Ising model on the ruby lattice, with J₁, J₂, J₃ and J₆

The infinite ruby lattice has sites (−1,−1), (2,−1), (1,1), (3,1), (−1,2), (1,3), repeated with periods (5,0) and (0,5), with metric R² = x² + xy + y². Each site has a spin σ = ±1, and H = Σ J σᵢσⱼ, counting each pair once, with couplings labelled by symmetry class.

class | R² | example | pairs per site
1 | 3 | (2,−1) to (1,1) | 1
2 | 4 | (1,1) to (3,1) | 1
3 | 7 | (4,−1) to (1,1) | 1
6 | 13 | (1,1) to (4,2) | 2

Bound the ground-state energy per site, E₀, for (J₁, J₂, J₃, J₆) = (4, −3, 3, −3), (3, 1, 1, −1), (−4, 1, 1, 1), (−20, 4, 21, −8) and (4, 2, 1, 1).

With spatial averages C = ⟨σᵢσⱼ⟩, the energy per site is E = J₁C₁ + J₂C₂ + J₃C₃ + 2J₆C₆. An inequality that holds in every state of a small cluster can be averaged over all the cluster's symmetry images. That makes it a linear constraint on these moments in any configuration, periodic or not. Below, a, b, c, … are the values on a cluster's sites, in order, and brackets give the classes of their pairs. Each step adds a constraint that the last optimum violates, and minimizes E again. The steps were picked from a wider search, with the final certificate known.

For (4, −3, 3, −3), E = 4C₁ − 3C₂ + 3C₃ − 6C₆. Term by term, E ≥ −16 at the moments (C₁, C₂, C₃, C₆) = (−1, 1, −1, 1).
On the triangle a (1,1), b (4,2), c (1,3) [ac in class 2; bc in 3; ab in 6], ⟨(b+c−a)²⟩ = 3 − 2C₂ + 2C₃ − 2C₆ ≥ 1, as the sum is odd, so L₁ = 1 − C₂ + C₃ − C₆ ≥ 0. It was −2 at the last optimum; now linear programming gives E ≥ −10 at (−1, 1, 1, 1).
On the triangle a (1,1), b (3,1), c (−1,2) [ac in 1; ab in 2; bc in 6], (a−b+c)² ≥ 1 gives L₂ = 1 + C₁ − C₂ − C₆ ≥ 0. It was −2, but (−1, −1, −1, 1) still reaches −10.
On (2,−1), (1,1), (3,1) [ab in 1; bc in 2; ac in 3], (a+b+c)² ≥ 1 gives L₃ = 1 + C₁ + C₂ + C₃ ≥ 0. It was −2; now E ≥ −22/3 at (−1/3, −1/3, −1/3, 1).
On (1,1), (4,2), (2,4) [bc in 2; ab, ac in 6], (b+c−a)² ≥ 1 gives L₄ = 1 + C₂ − 2C₆ ≥ 0. It was −4/3; now E ≥ −13/2 at (−1/2, 0, −1/2, 1/2).
On a (2,−1), b (4,−1), c (1,1), d (3,1), e (1,3) [ac, bd in 1; ab, cd, ce, de in 2; ad, bc in 3; ae, be in 6], ⟨(a+b+c+d−e)²⟩ = 5 + 4C₁ + 4C₃ − 4C₆ ≥ 1, so L₅ = 1 + C₁ + C₃ − C₆ ≥ 0. It was −1/2; now E ≥ −28/5 at (−1/5, 1/5, −1/5, 3/5).
The certificate is E + 28/5 = (6/5)L₁ + (11/5)L₂ + (2/5)L₄ + (9/5)L₅, in which no term is negative. From above, a search of periodic cells suggests σ = −1 only at (−6,−6), (−2,−4), (1,−4), (6,−4), (8,−4), (−6,−3), (4,−3), (6,−2), (−6,−1), (2,−1), (−2,1), (1,1), (3,1), (6,1), (8,1), (−6,2), (1,3), (6,3), (−6,4), (2,4), (4,4), (−2,6), (6,6), (8,6), (−6,7), (1,8), (6,8), with periods (15,0), (0,15) (54-site cell). Per cell 34 of 54, 20 of 54, 34 of 54 and 28 of 108 pairs are antiparallel, and the moments are (−7/27, 7/27, −7/27, 13/27), so −28/5 ≤ E₀ ≤ −148/27. The gap, (2/5)·(8/27) = 16/135, comes from L₄ = 8/27. The search did not close it.
Relative to the ordering energy (a uniformly random configuration’s energy minus this one’s), 148/27, the gap went 192%, 82%, 82%, 34%, 19%, 2.2%, and dropping one constraint widens it to 46% (L₁), 82% (L₂), 9.5% (L₄) or 19% (L₅). The simpler choice of σ = −1 only where y ≡ 1, 2, 4, 7 mod 10 (12-site cell) has moments (−1/3, 1/3, −1/3, 1/3), so the certificate's nonzero term is L₄ = 2/3, and it lies (2/5)·(2/3) = 4/15 above the lower bound.

For (3, 1, 1, −1), E = 3C₁ + C₂ + C₃ − 2C₆. With L₁ to L₅, E ≥ −11/3 at (−1, −1/3, 1/3, 1/3).
The certificate is E + 11/3 = (2/3)L₂ + L₃ + (2/3)L₄ + (4/3)(1 + C₁). Take σ = −1 only where y ≡ 1, 4, 7, 8 mod 10 (12-site cell). Per cell 12 of 12, 8 of 12, 4 of 12 and 8 of 24 pairs are antiparallel, which matches the optimum, so E₀ = −11/3.
Relative to the ordering energy, 11/3, dropping one constraint reopens the gap to 9.1% (L₃) or 36% (L₄). Dropping just L₂ costs nothing. For general couplings the multipliers are (2J₃ − 2J₂ − 2J₆)/3 on L₂, J₃ on L₃, (J₂ − J₃ − 2J₆)/3 on L₄ and (3J₁ + 2J₂ − 5J₃ + 2J₆)/3 on (1 + C₁). Varying J₃ alone, the proof holds for 0 ≤ J₃ ≤ 9/5.

For (−4, 1, 1, 1), E = −4C₁ + C₂ + C₃ + 2C₆. With L₁ to L₅, E ≥ −8 at (1, −1, −1, −1).
On the sites of L₁, (a+b+c)² ≥ 1 gives L₆ = 1 + C₂ + C₃ + C₆ ≥ 0. It was −2; now E ≥ −6 at (1, −1, 1, −1).
On (1,1), (3,1), (1,3) [all pairs in class 2], (a+b+c)² ≥ 1 gives L₇ = 1 + 3C₂ ≥ 0. It was −2, but (1, −1/3, 1/3, −1) still reaches −6.
On the sites of L₂, (b+c−a)² ≥ 1 gives L₈ = 1 − C₁ − C₂ + C₆ ≥ 0. It was −2/3; now E ≥ −16/3 at (1, −1/3, −1/3, −1/3).
The certificate is E + 16/3 = L₆ + (1/3)L₇ + L₈ + 3(1 − C₁). Take σ = −1 only where y ≡ 1, 2, 8, 9 mod 10 (12-site cell). Per cell 0 of 12, 8 of 12, 8 of 12 and 16 of 24 pairs are antiparallel, which matches the optimum, so E₀ = −16/3.
Relative to the ordering energy, 16/3, the gap went 50%, 13%, 13%, 0, and dropping one constraint reopens it to 13% (L₆), 13% (L₇) or 13% (L₈). As C₃ = −1/3 + L₆ − (2/3)L₇ − L₈ + (1 − C₁), any configuration within ε of E₀ has −1/3 − 2ε ≤ C₃ ≤ −1/3 + ε.

For (−20, 4, 21, −8), E = −20C₁ + 4C₂ + 21C₃ − 16C₆. With L₁ to L₈, E ≥ −143/3 at (1, −1/3, −1, 1/3).
On the sites of L₂, (a+b−c)² ≥ 1 gives L₉ = 1 − C₁ + C₂ − C₆ ≥ 0. It was −2/3; now E ≥ −41 at (1, 0, −1, 0).
On the sites of L₃, (a−b+c)² ≥ 1 gives L₁₀ = 1 − C₁ − C₂ + C₃ ≥ 0. It was −1; now E ≥ −103/3 at (1/3, −1/3, −1, 1/3).
The certificate is E + 103/3 = (8/3)L₁ + (40/3)L₉ + (20/3)L₁₀ + (35/3)(1 + C₃). Take σ = −1 only where x ≡ 3, 4 mod 5 (6-site cell). Per cell 2 of 6, 4 of 6, 6 of 6 and 4 of 12 pairs are antiparallel, which matches the optimum, so E₀ = −103/3.
Relative to the ordering energy, 103/3, the gap went 39%, 19%, 0, and dropping one constraint reopens it to 19% (L₁₀). Dropping just L₁ or L₉ costs nothing. For general couplings the multipliers are (J₁ − J₂ − 4J₆)/3 on L₁, (J₂ − J₁ − 2J₆)/3 on L₉, (2J₆ − 2J₁ − J₂)/3 on L₁₀ and (J₁ + 2J₂ + 3J₃ + 2J₆)/3 on (1 + C₃). Varying J₆ alone, the proof holds for −18 ≤ J₆ ≤ −6.

For (4, 2, 1, 1), E = 4C₁ + 2C₂ + C₃ + 2C₆. With L₁ to L₁₀, E ≥ −19/3 at (−1, −1/3, 1/3, −1).
On the sites of L₄, (a+b+c)² ≥ 1 gives L₁₁ = 1 + C₂ + 2C₆ ≥ 0. It was −4/3; now E ≥ −5 at (−1, −1/3, 1/3, −1/3).
The certificate is E + 5 = L₃ + L₁₁ + 3(1 + C₁). Take σ = −1 only where x ≡ 2, 4 mod 5 (6-site cell). Per cell 6 of 6, 0 of 6, 6 of 6 and 12 of 12 pairs are antiparallel, and the moments are (−1, 1, −1, −1), so E₀ = −5.
Relative to the ordering energy, 5, the gap went 27%, 0, and dropping one constraint reopens it to 13% (L₃) or 27% (L₁₁).

The searches whose results were kept took 0.6 s.